A one-dimensional mixture of four Bose gases with contact repulsion

Spinless particles fill an infinite line, with ħ = 1, total density 1 and pair potentials λc δ(x − x′). We bound the ground-state energy per particle, E, at λ = 0.05, 0.2, 0.5 and 5.

Species | Density | Mass | c with A | c with B | c with C | c with D
A (boson) | 0.3 | 1 | 3 | 1 | 0 | 0
B (boson) | 0.1 | 1 | 1 | 8 | 2 | 3
C (boson) | 0.5 | 1 | 0 | 2 | 8 | 3
D (boson) | 0.1 | 1 | 0 | 3 | 3 | 8

Bounds on E and e(γ) are rounded outwards (lower ones down, upper ones up). Gaps come from the printed numbers.

A Lieb–Liniger gas of density n, inverse mass μ and coupling g has the energy density μn³e(γ)/2, with γ = g/(μn). Here e rises from γ at weak coupling to π²/3, and is enclosed from its integral equation, at the unrounded γ. The lowest state of any symmetry is bosonic, so this is a lower bound for any set of species that share μ and g. Split H into such pieces, where the μ's of those that hold a species add to at most its 1/mass, and the g's of those that hold a pair to at most its λc. The pieces' energies add to a lower bound.

λ | Piece | n | μ | g | γ | e(γ) ≥ | Energy
0.05 | BCD | 0.7 | 0.31 | 0.1 | 0.461 | 0.3416 | 0.018161
0.05 | AB | 0.4 | 0.3 | 0.05 | 0.417 | 0.3136 | 0.003011
0.05 | BD | 0.2 | 0.15 | 0.05 | 1.67 | 0.9283 | 0.000557
0.05 | CD | 0.6 | 0.13 | 0.05 | 0.641 | 0.4494 | 0.006310
0.05 | A | 0.3 | 0.7 | 0.1 | 0.476 | 0.3512 | 0.003319
0.05 | B | 0.1 | 0.24 | 0.2 | 8.33 | 2.177 | 0.000261
0.05 | C | 0.5 | 0.56 | 0.25 | 0.893 | 0.5855 | 0.020493
0.05 | D | 0.1 | 0.41 | 0.2 | 4.88 | 1.748 | 0.000358
So E ≥ 0.05247.
0.2 | BCD | 0.7 | 0.35 | 0.4 | 1.63 | 0.9151 | 0.05493
0.2 | AB | 0.4 | 0.37 | 0.2 | 1.35 | 0.8000 | 0.00947
0.2 | BD | 0.2 | 0.266 | 0.2 | 3.76 | 1.533 | 0.00163
0.2 | CD | 0.6 | 0.14 | 0.2 | 2.38 | 1.175 | 0.01777
0.2 | A | 0.3 | 0.63 | 0.4 | 2.12 | 1.090 | 0.00927
0.2 | B | 0.1 | 0.014 | 0.8 | 571 | 3.266 | 0.00002
0.2 | C | 0.5 | 0.51 | 1 | 3.92 | 1.568 | 0.04998
0.2 | D | 0.1 | 0.244 | 0.8 | 32.8 | 2.923 | 0.00036
So E ≥ 0.1434.
0.5 | BCD | 0.7 | 0.41 | 1 | 3.48 | 1.471 | 0.1034
0.5 | AB | 0.4 | 0.38 | 0.5 | 3.29 | 1.425 | 0.0173
0.5 | BD | 0.2 | 0.21 | 0.5 | 11.9 | 2.429 | 0.0020
0.5 | CD | 0.6 | 0.15 | 0.5 | 5.56 | 1.855 | 0.0301
0.5 | A | 0.3 | 0.62 | 1 | 5.38 | 1.828 | 0.0153
0.5 | C | 0.5 | 0.44 | 2.5 | 11.4 | 2.398 | 0.0659
0.5 | D | 0.1 | 0.23 | 2 | 87.0 | 3.143 | 0.0004
So E ≥ 0.234. Unused coupling: BB 2.
5 | BCD | 0.7 | 0.84 | 10 | 17.0 | 2.641 | 0.3805
5 | AB | 0.4 | 0.159 | 3.8 | 59.7 | 3.080 | 0.0157
5 | CD | 0.6 | 0.159 | 5 | 52.4 | 3.052 | 0.0524
5 | A | 0.3 | 0.841 | 11.2 | 44.4 | 3.012 | 0.0342
5 | B | 0.1 | 0.001 | 26.2 | 262000 | 3.288 | 2×10⁻⁶
5 | C | 0.5 | 0.001 | 25 | 50000 | 3.288 | 0.0002
5 | D | 0.1 | 0.001 | 25 | 250000 | 3.288 | 2×10⁻⁶
So E ≥ 0.483. Unused coupling: AB 1.2, BD 5.

From above, a group of species shares one Lieb–Liniger wavefunction, with μ averaged over its particles and g over its pairs. Groups that overlap are independent, and add the mean field λc n n′ for each two of their species. Separate domains divide the line; n is then the density inside one, and its energy is weighted by its share.

λ | Group | Domain (share) | n | μ | g | γ | e(γ) ≤ | Energy
0.05 | A | 1 (1) | 0.3 | 1 | 0.15 | 0.500 | 0.36600 | 0.004941
0.05 | B | 1 (1) | 0.1 | 1 | 0.4 | 4.00 | 1.5845 | 0.000792
0.05 | C | 1 (1) | 0.5 | 1 | 0.4 | 0.800 | 0.53715 | 0.033572
0.05 | D | 1 (1) | 0.1 | 1 | 0.4 | 4.00 | 1.5845 | 0.000792
Mean field adds 0.015500, so E ≤ 0.05560.
0.2 | A | 1 (1) | 0.3 | 1 | 0.6 | 2.00 | 1.0504 | 0.01418
0.2 | BD | 1 (1) | 0.2 | 1 | 1.1 | 5.50 | 1.8476 | 0.00739
0.2 | C | 1 (1) | 0.5 | 1 | 1.6 | 3.20 | 1.4034 | 0.08771
Mean field adds 0.05600, so E ≤ 0.1653.
0.5 | A | 1 (1) | 0.3 | 1 | 1.5 | 5.00 | 1.769 | 0.0239
0.5 | B | 1 (1) | 0.1 | 1 | 4 | 40.0 | 2.985 | 0.0015
0.5 | CD | 1 (1) | 0.6 | 1 | 119/36 | 5.51 | 1.849 | 0.1997
Mean field adds 0.0800, so E ≤ 0.306.
5 | A | 1 (0.86) | 15/43 | 1 | 15 | 43.0 | 3.005 | 0.0549
5 | CD | 1 (0.86) | 30/43 | 1 | 595/18 | 47.4 | 3.030 | 0.4425
5 | B | 2 (0.14) | 5/7 | 1 | 40 | 56.0 | 3.068 | 0.0783
So E ≤ 0.576.

Method | λ = 0.05 | λ = 0.2 | λ = 0.5 | λ = 5
E ≥, pieces of one species (0.03 s per λ) | 0.04009 | 0.1044 | 0.161 | 0.240
E ≥, pieces of up to two species (0.08 s) | 0.05215 | 0.1407 | 0.224 | 0.395
E ≥, pieces of up to three species (0.09 s) | 0.05247 | 0.1434 | 0.234 | 0.483
E ≥, pieces of up to four species (0.1 s) | 0.05247 | 0.1434 | 0.234 | 0.483
E ≤, all independent | 0.05560 | 0.1665 | 0.317 | 1.791
E ≤, one group | 0.06437 | 0.2159 | 0.437 | 1.291
E ≤, all apart | 0.12024 | 0.3658 | 0.663 | 1.427
E ≤, best grouping | 0.05560 | 0.1653 | 0.306 | 0.576
best gap/upper bound | 5.6% | 13% | 24% | 16%